Intermediate Hamiltonians for the Lorentzian-screened Coulomb potential in two dimensions

In the continuum in two dimensions, H = −½∇² + V(r) in atomic units, with V(r) = −1/(r(1 + 0.02r²)). Bound the lowest level E with |m| = 1 and with |m| = 2, by splitting off a solvable Coulomb Hamiltonian H₀ and projecting the rest on N functions. Errors, in brackets, are relative to the binding energy.

Bounds are rounded outwards (lower ones down, upper ones up), and the Sturmians' κ and Z in the safe direction. Errors come from the printed numbers.

Write H = H₀ + W with W > 0. By Cauchy–Schwarz, W ≥ Σ|i⟩(B⁻¹)ᵢⱼ⟨j| for any N functions, where Bᵢⱼ = ⟨i|1/W|j⟩. Bazley takes H₀'s lowest eigenstates, so the levels are bounded below by those of an N×N matrix, but capped at the first level of H₀ that is left out. Ritz's upper bound uses ⟨i|W|j⟩ in place of B⁻¹. Integrals and eigenvalues are enclosed in interval arithmetic, and errors are measured from the middle of a validated node count's interval. The tables give that matrix's lowest eigenvalue, the cap, and the resulting bounds.

For |m| = 1, −0.176432615 < E < −0.176432614, and the next level is between −0.017156 and −0.017155. The base potential −1.05/r leaves W = (1.05 − 50/(50 + r²))/r. H₀'s levels begin −0.245, −0.0882 and −0.045, and its first two reduced radial functions are r^(3/2) e^(−7r/10) and (1 − 7r/25)r^(3/2) e^(−21r/50). In the first, ⟨1/W⟩ ≈ 14.72951, whose inverse 0.0678909 replaces ⟨W⟩ ≈ 0.0686492. For N = 2, with normalized functions, B ≈ [[14.72951, 0.4958367], [0.4958367, 14.03615]] and B⁻¹ ≈ [[0.0679718, −0.00240115], [−0.00240115, 0.0713294]].
N | matrix's lowest | cap | lower | Ritz | lower, next level
1 | −0.177109 | −0.0882 | −0.17711 (0.38%) | −0.176350 (0.047%) | −0.0882 (414%)
2 | −0.177064 | −0.045 | −0.17707 (0.36%) | −0.176382 (0.029%) | −0.0450 (162%)
3 | −0.177048 | −49/1800 | −0.17705 (0.35%) | −0.176390 (0.024%) | −0.0273 (59%)
4 | −0.177041 | −441/24200 | −0.17705 (0.35%) | −0.176393 (0.022%) | −0.0183 (6.7%)
6 | −0.177035 | −0.0098 | −0.17704 (0.34%) | −0.176396 (0.021%) | −0.01728 (0.73%)

Bound Coulomb states are not complete, but the Sturmians Sₙ, which are r^(3/2) e^(−κr) times Laguerre polynomials orthonormal in the weight 1/r, are. With a base −Z/r, they make H₀ + ½κ² diagonal, with entries κ(n + 1.5) − Z for n = 0, 1, …. Projecting W on Sₙ/r then proves E ≥ −½κ² if that diagonal plus B⁻¹ is positive, and no omitted entry is negative. Any Z ≥ 1 keeps W positive, and Z is taken about as large as the omitted entries allow. The Ritz column uses its own κ, at which −½κ² is its result. For N = 1, κ = 0.59433 and Z = 1.48 give the entries −0.588505 and 0.005825, and B⁻¹ ≈ 0.588513 lifts the first to 8.0×10⁻⁶. For N = 2, κ = 0.594062 and Z = 2 give the entries −1.108907, −0.514845 and 0.079217. Then B ≈ [[0.89612710, 0.080038826], [0.080038826, 0.81080639]], and the sum [[0.01693252, −0.1111373], [−0.1111373, 0.7294660]] has determinant 2.0×10⁻⁷.
N | κ | Z | lower | Sturmian Ritz | time
1 | 0.59433 | 1.48 | −0.17662 (0.11%) | −0.1676 (5.0%) | 0.1 s
2 | 0.594062 | 2 | −0.176455 (0.013%) | −0.17629 (0.081%) | 0.4 s
3 | 0.5940314 | 2.6 | −0.1764367 (0.0023%) | −0.176413 (0.011%) | 0.6 s
4 | 0.59402557 | 3.2 | −0.17643319 (0.00033%) | −0.1764233 (0.0053%) | 0.8 s
From below, one Sturmian beats the best result with six bound states.

For |m| = 2, −0.01496413 < E < −0.01496412. With the base −1.05/r, H₀'s levels begin −0.0882, −0.045 and −49/1800, and its first two reduced radial functions are r^(5/2) e^(−21r/50) and (1 − 3r/25)r^(5/2) e^(−3r/10). In the first, ⟨1/W⟩ ≈ 13.6310, whose inverse 0.0733622 replaces ⟨W⟩ ≈ 0.0737689. For N = 2, with normalized functions, B ≈ [[13.6310, −0.813411], [−0.813411, 18.5802]] and B⁻¹ ≈ [[0.0735543, 0.00322009], [0.00322009, 0.0539617]].
N | matrix's lowest | cap | lower | Ritz
1 | −0.014838 | −0.045 | −0.0450 (201%) | −0.01443 (3.6%)
2 | −0.015077 | −49/1800 | −0.0273 (82%) | −0.014890 (0.50%)
3 | −0.015078 | −441/24200 | −0.0183 (22%) | −0.014894 (0.47%)
4 | −0.015078 | −441/33800 | −0.01508 (0.77%) | −0.014896 (0.46%)
6 | −0.015077 | −441/57800 | −0.01508 (0.77%) | −0.014899 (0.44%)
The cap sets the lower bound on E at N = 1, 2 and 3.

The deeper base −1.1/r, tuned for N = 6, has the levels −0.0968, −121/2450 and −121/4050. In its lowest state, ⟨1/W⟩ ≈ 12.149761, whose inverse 0.0823061 replaces ⟨W⟩ ≈ 0.0827789. For N = 2, with normalized functions, B ≈ [[12.14976, −0.9432063], [−0.9432063, 16.90143]] and B⁻¹ ≈ [[0.0826643, 0.00461319], [0.00461319, 0.0594240]].
N | matrix's lowest | cap | lower | Ritz
1 | −0.014494 | −121/2450 | −0.0494 (230%) | −0.01402 (6.3%)
2 | −0.0149862 | −121/4050 | −0.0299 (99.8%) | −0.0149570 (0.048%)
3 | −0.0149862 | −0.02 | −0.0200 (34%) | −0.0149570 (0.048%)
4 | −0.0149862 | −121/8450 | −0.014987 (0.15%) | −0.0149570 (0.048%)
6 | −0.0149862 | −121/14450 | −0.014987 (0.15%) | −0.0149570 (0.048%)
The cap sets the lower bound on E at N = 1, 2 and 3.

With Sturmians, the entries are κ(n + 2.5) − Z. For N = 1, κ = 0.3 and Z = 1.05 give the entries −0.3 and 0, and B⁻¹ ≈ 0.480849 lifts the first to 0.18. For N = 2, κ = 0.234 and Z = 1.05 give the entries −0.465, −0.231 and 0.003. Then B ≈ [[1.678756, 0.5859623], [0.5859623, 1.851864]], and the sum [[0.204637, −0.211885], [−0.211885, 0.376041]] has determinant 0.032.
N | κ | Z | lower | Sturmian Ritz | time
1 | 0.3 | 1.05 | −0.0450 (201%) | none found | 90 ms
2 | 0.234 | 1.05 | −0.0274 (83%) | none found | 0.3 s
3 | 0.191 | 1.05 | −0.0183 (22%) | none found | 0.4 s
4 | 0.1788 | 1.15 | −0.0160 (6.9%) | none found | 0.6 s
6 | 0.1735 | 1.47 | −0.015052 (0.59%) | −0.01406 (6.0%) | 1.8 s
From below, these Sturmians don't beat the best result with six bound states.